Density-matrix bounds for triplet TiC as its bond stretches, (6e, 9o)

The bond length is set to r = 1.4, 1.66, 2, 2.4, 2.8, 3.3 and 4.1 Å. At each point H is the Coulomb Hamiltonian of 6 electrons in the 9 natural orbitals of a ³A₁ CASSCF/cc-pVDZ solution, with 11 inner orbitals (7 a₁, 2 b₁, 2 b₂) kept full. This finite model is defined by its integrals in double precision, and its lower bounds say nothing about the continuum.

Orbitals at 1.66 Å (C2v labels; main atomic weights; outer means beyond the valence shells):
1 (b₁), 2 (b₂): π; C 2p 51%, Ti 3d 48%
3 (a₁): Ti 4sσ
4 (a₁): σ; C 2p 52%, Ti 3d 42%
5 (b₁), 6 (b₂): π*; Ti 3d 51%, C 2p 47%
7 (a₁): σ*; Ti 3d 45%, C 2p 43%
8 (a₁), 9 (a₂): outer C dδ

E(r) is H's lowest triplet eigenvalue, in millihartree (mEh) from −886.039 hartree. The correlation energy will mean its depth below Φ, the high-spin determinant of these orbitals with most weight in that state. How do the lower bounds hold up along this path, and what do they prove about its shape?

Energy bounds are rounded outwards (lower ones down, upper ones up). The gaps and percentages that follow come from the printed numbers.

⟨H⟩ is linear in the one- and two-electron density matrices (the moments), so its minimum under conditions that every state obeys is a lower bound, here certified in interval arithmetic. The minimizing moments are called the optimum. With annihilators a, occupations n = a†a and their total N, ⟨B†B⟩ ≥ 0 for any linear combination B of monomials aa (D), a†a† (Q) or a†a (G). For aaa (T1) or a†aa (T2), the three-electron terms cancel in ⟨B†B + BB†⟩ ≥ 0. T2′ is ⟨B†B + CC†⟩ ≥ 0, where C is of type a†aa and B adds single annihilators to it. The moments are averaged over the triplet (Ψ's below, too), and obey the sum rules ⟨S²⟩ = 2 and ⟨X(N − 6)⟩ = 0 for X = 1 or a†a.

Full CI gives the trial state Ψ (³A₁), which is numerically exact, so the gaps below are the lower bounds' own slack.
r | natural occupations | weight of Φ | correlation energy | E ≤
1.4 Å | 1.93 1.93 1.00 0.98 0.06 0.06 0.02 0.00 0.00 | 0.92 | 122 | −78.329
1.66 Å | 1.88 1.88 1.00 0.96 0.12 0.12 0.04 0.00 0.00 | 0.87 | 160 | −159.99
2 Å | 1.68 1.68 1.02 0.94 0.32 0.32 0.04 0.00 0.00 | 0.66 | 211 | −142.90
2.4 Å | 1.30 1.23 1.23 0.76 0.76 0.70 0.00 0.00 0.00 | 0.16 | 252 | −116.76
2.8 Å | 1.43 1.12 1.12 0.87 0.87 0.57 0.00 0.00 0.00 | 0.18 | 270 | −88.35
3.3 Å | 1.80 1.05 1.05 0.95 0.95 0.19 0.01 0.00 0.00 | 0.24 | 266 | −61.505
4.1 Å | 1.91 1.01 1.01 0.99 0.99 0.08 0.01 0.00 0.00 | 0.24 | 290 | −55.528
At 2.4 Å, 2.8 Å, 3.3 Å and 4.1 Å, Φ is a poor reference. It may lie well above the Hartree–Fock determinant, which would make the relative gaps there look smaller.

Lower bounds, with each gap as a share of the correlation energy:
r | DQ | DQG | DQG+T1 | DQG+T1+T2′
1.4 Å | −888 (664%) | −89.31 (9.0%) | −87.59 (7.6%) | −79.618 (1.1%)
1.66 Å | −1282 (701%) | −180.7 (13%) | −175.32 (9.6%) | −163.06 (1.9%)
2 Å | −1568 (675%) | −176.6 (16%) | −164.8 (10%) | −151.41 (4.0%)
2.4 Å | −1497 (548%) | −131.91 (6.0%) | −126.46 (3.8%) | −120.76 (1.6%)
2.8 Å | −1585 (554%) | −101.24 (4.8%) | −95.88 (2.8%) | −90.73 (0.88%)
3.3 Å | −1591 (575%) | −71.85 (3.9%) | −67.92 (2.4%) | −62.687 (0.44%)
4.1 Å | −1349 (446%) | −58.61 (1.1%) | −56.763 (0.43%) | −55.571 (0.015%)
mean seconds | 0.2 | 0.3 | 0.8 | 6.3

Next is the DQG optimum, uncertified. An eigenvalue is the least value of a condition's mean square over B with coefficients of norm 1 (– if above −10⁻⁵). At 1.66 Å and 2 Å another triplet is so close that the optimum may resemble a mixture of states.
r | DQG gap | largest difference from Ψ's occupations | T1 eigenvalue | T2 eigenvalue | gap closed by T1
1.4 Å | 10.981 | 0.023 | −0.0077 | −0.015 | 16%
1.66 Å | 20.71 | 0.15 | −0.032 | −0.037 | 26%
2 Å | 33.7 | 0.26 | −0.054 | −0.070 | 35%
2.4 Å | 15.15 | 0.12 | −0.080 | −0.13 | 36%
2.8 Å | 12.89 | 0.11 | −0.070 | −0.096 | 42%
3.3 Å | 10.345 | 0.077 | −0.061 | −0.097 | 38%
4.1 Å | 3.082 | 0.029 | −0.10 | −0.17 | 60%

At 1.66 Å, Ψ has the leading weights |221100000⟩ 0.869, |111111000⟩ 0.028, |021120000⟩ 0.024 (digits are occupations of that point's natural orbitals, in order). The DQG optimum violates T1, for example on orbitals 1 [π], 3 [Ti 4sσ] and 5 [π*]. Take B₁ = a₅↑a₃↑a₁↓ and B₂ = a₅↑a₃↓a₁↑ (braces are anticommutators).
rounded mean of | Ψ | DQG
{B₁†, B₁} = n₁↓n₃↑n₅↑ + (1−n₁↓)(1−n₃↑)(1−n₅↑) = 1 − n₁↓ − n₃↑ − n₅↑ + n₁↓n₃↑ + n₁↓n₅↑ + n₃↑n₅↑ | 0.024 | 0.029
{B₂†, B₂} = n₁↑n₃↓n₅↑ + (1−n₁↑)(1−n₃↓)(1−n₅↑) | 0.004 | 0.001
{B₁†, B₂} = [n₅↑ + (1−n₅↑)]a†₁↓a†₃↑a₃↓a₁↑ = a†₁↓a†₃↑a₃↓a₁↑ | 0.001 | 0.027
In the last column the cross term's size exceeds the Cauchy–Schwarz limit √(0.029×0.001) = 0.005. For B = B₁ − B₂, ⟨B†B + BB†⟩ = 0.029 + 0.001 − 2×0.027 = −0.024, against 0.026 in Ψ. Alone, this 2×2 block gains next to nothing.

That optimum also violates T2, for example on orbitals 1 [π], 3 [Ti 4sσ] and 5 [π*]. Take B₁ = a†₃↓a₅↑a₁↓ and B₂ = a†₃↑a₅↑a₁↑.
rounded mean of | Ψ | DQG
{B₁†, B₁} = n₁↓(1−n₃↓)n₅↑ + (1−n₁↓)n₃↓(1−n₅↑) = n₃↓ − n₁↓n₃↓ + n₁↓n₅↑ − n₃↓n₅↑ | 0.024 | 0.032
{B₂†, B₂} = n₁↑(1−n₃↑)n₅↑ + (1−n₁↑)n₃↑(1−n₅↑) | 0.004 | 0.004
{B₁†, B₂} = −[n₅↑ + (1−n₅↑)]a†₁↓a†₃↑a₃↓a₁↑ = −a†₁↓a†₃↑a₃↓a₁↑ | −0.001 | −0.027
In the last column the cross term's size exceeds the Cauchy–Schwarz limit √(0.032×0.004) = 0.011. For B = B₁ + B₂, ⟨B†B + BB†⟩ = 0.032 + 0.004 − 2×0.027 = −0.018, against 0.026 in Ψ. Alone, this 2×2 block gains next to nothing.

At 2 Å, where the DQG gap is largest in mEh, Ψ has the leading weights |221100000⟩ 0.661, |021120000⟩ 0.064, |201102000⟩ 0.064. The DQG optimum violates T2, for example on orbitals 2 [π] and 5, 6 [π*]. Take B₁ = a†₅↑a₆↑a₂↑ and B₂ = a†₅↓a₆↑a₂↓.
rounded mean of | Ψ | DQG
{B₁†, B₁} = n₂↑(1−n₅↑)n₆↑ + (1−n₂↑)n₅↑(1−n₆↑) = n₅↑ − n₂↑n₅↑ + n₂↑n₆↑ − n₅↑n₆↑ | 0.040 | −0.001
{B₂†, B₂} = n₂↓(1−n₅↓)n₆↑ + (1−n₂↓)n₅↓(1−n₆↑) | 0.018 | −0.009
{B₁†, B₂} = −[n₆↑ + (1−n₆↑)]a†₂↑a†₅↓a₅↑a₂↓ = −a†₂↑a†₅↓a₅↑a₂↓ | −0.003 | −0.033
The last column's −0.009 for B₂ is already impossible, and the cross term makes it worse. For B = B₁ + B₂, ⟨B†B + BB†⟩ = −0.001 − 0.009 − 2×0.033 = −0.076, against 0.052 in Ψ. Alone, this 2×2 block gives E ≥ −176.0, closing 1.8% of the gap.

That optimum also violates T1, for example on orbitals 2 [π] and 6 [π*]. For B = a₆↑a₂↓a₂↑, {B†, B} = n₂↑n₂↓n₆↑ + (1−n₂↑)(1−n₂↓)(1−n₆↑) = 1 − n₂↑ − n₂↓ − n₆↑ + n₂↑n₂↓ + n₂↑n₆↑ + n₂↓n₆↑ has the mean 0.002 in Ψ, but −0.038 in that optimum. Alone, this inequality gives E ≥ −176.3, closing 0.9% of the gap.

At 4.1 Å, Ψ has the leading weights |212100000⟩ 0.242, |221010000⟩ 0.242, |201210000⟩ 0.232. The DQG optimum violates T1, for example on orbitals 2 [π] and 4, 5 [π*]. Take B₁ = a₅↓a₄↑a₂↑ and B₂ = a₅↑a₄↑a₂↓.
rounded mean of | Ψ | DQG
{B₁†, B₁} = n₂↑n₄↑n₅↓ + (1−n₂↑)(1−n₄↑)(1−n₅↓) = 1 − n₂↑ − n₄↑ − n₅↓ + n₂↑n₄↑ + n₂↑n₅↓ + n₄↑n₅↓ | 0.167 | 0.072
{B₂†, B₂} = n₂↓n₄↑n₅↑ + (1−n₂↓)(1−n₄↑)(1−n₅↑) | 0.085 | 0.008
{B₁†, B₂} = [n₄↑ + (1−n₄↑)]a†₂↑a†₅↓a₅↑a₂↓ = a†₂↑a†₅↓a₅↑a₂↓ | 0.000 | 0.080
In the last column the cross term's size exceeds the Cauchy–Schwarz limit √(0.072×0.008) = 0.024. For B = B₁ − B₂, ⟨B†B + BB†⟩ = 0.072 + 0.008 − 2×0.080 = −0.080, against 0.252 in Ψ. Alone, this 2×2 block gains next to nothing.

One point's lower bound and another's upper bound enclose E(4.1 Å) − E(1.66 Å), which the trial energies put at 104.462.
conditions | at least | at most | width over that
DQG | −58.61 − (−159.99) = 101.38 | −55.528 − (−180.7) = 125.172 | 23%
DQG+T1 | −56.763 − (−159.99) = 103.227 | −55.528 − (−175.32) = 119.792 | 16%
DQG+T1+T2′ | −55.571 − (−159.99) = 104.419 | −55.528 − (−163.06) = 107.532 | 3.0%
DQG+T1+T2′ proves that 1.66 Å is the lowest of these points in this orbital space, whereas DQG+T1 cannot rule out 2 Å.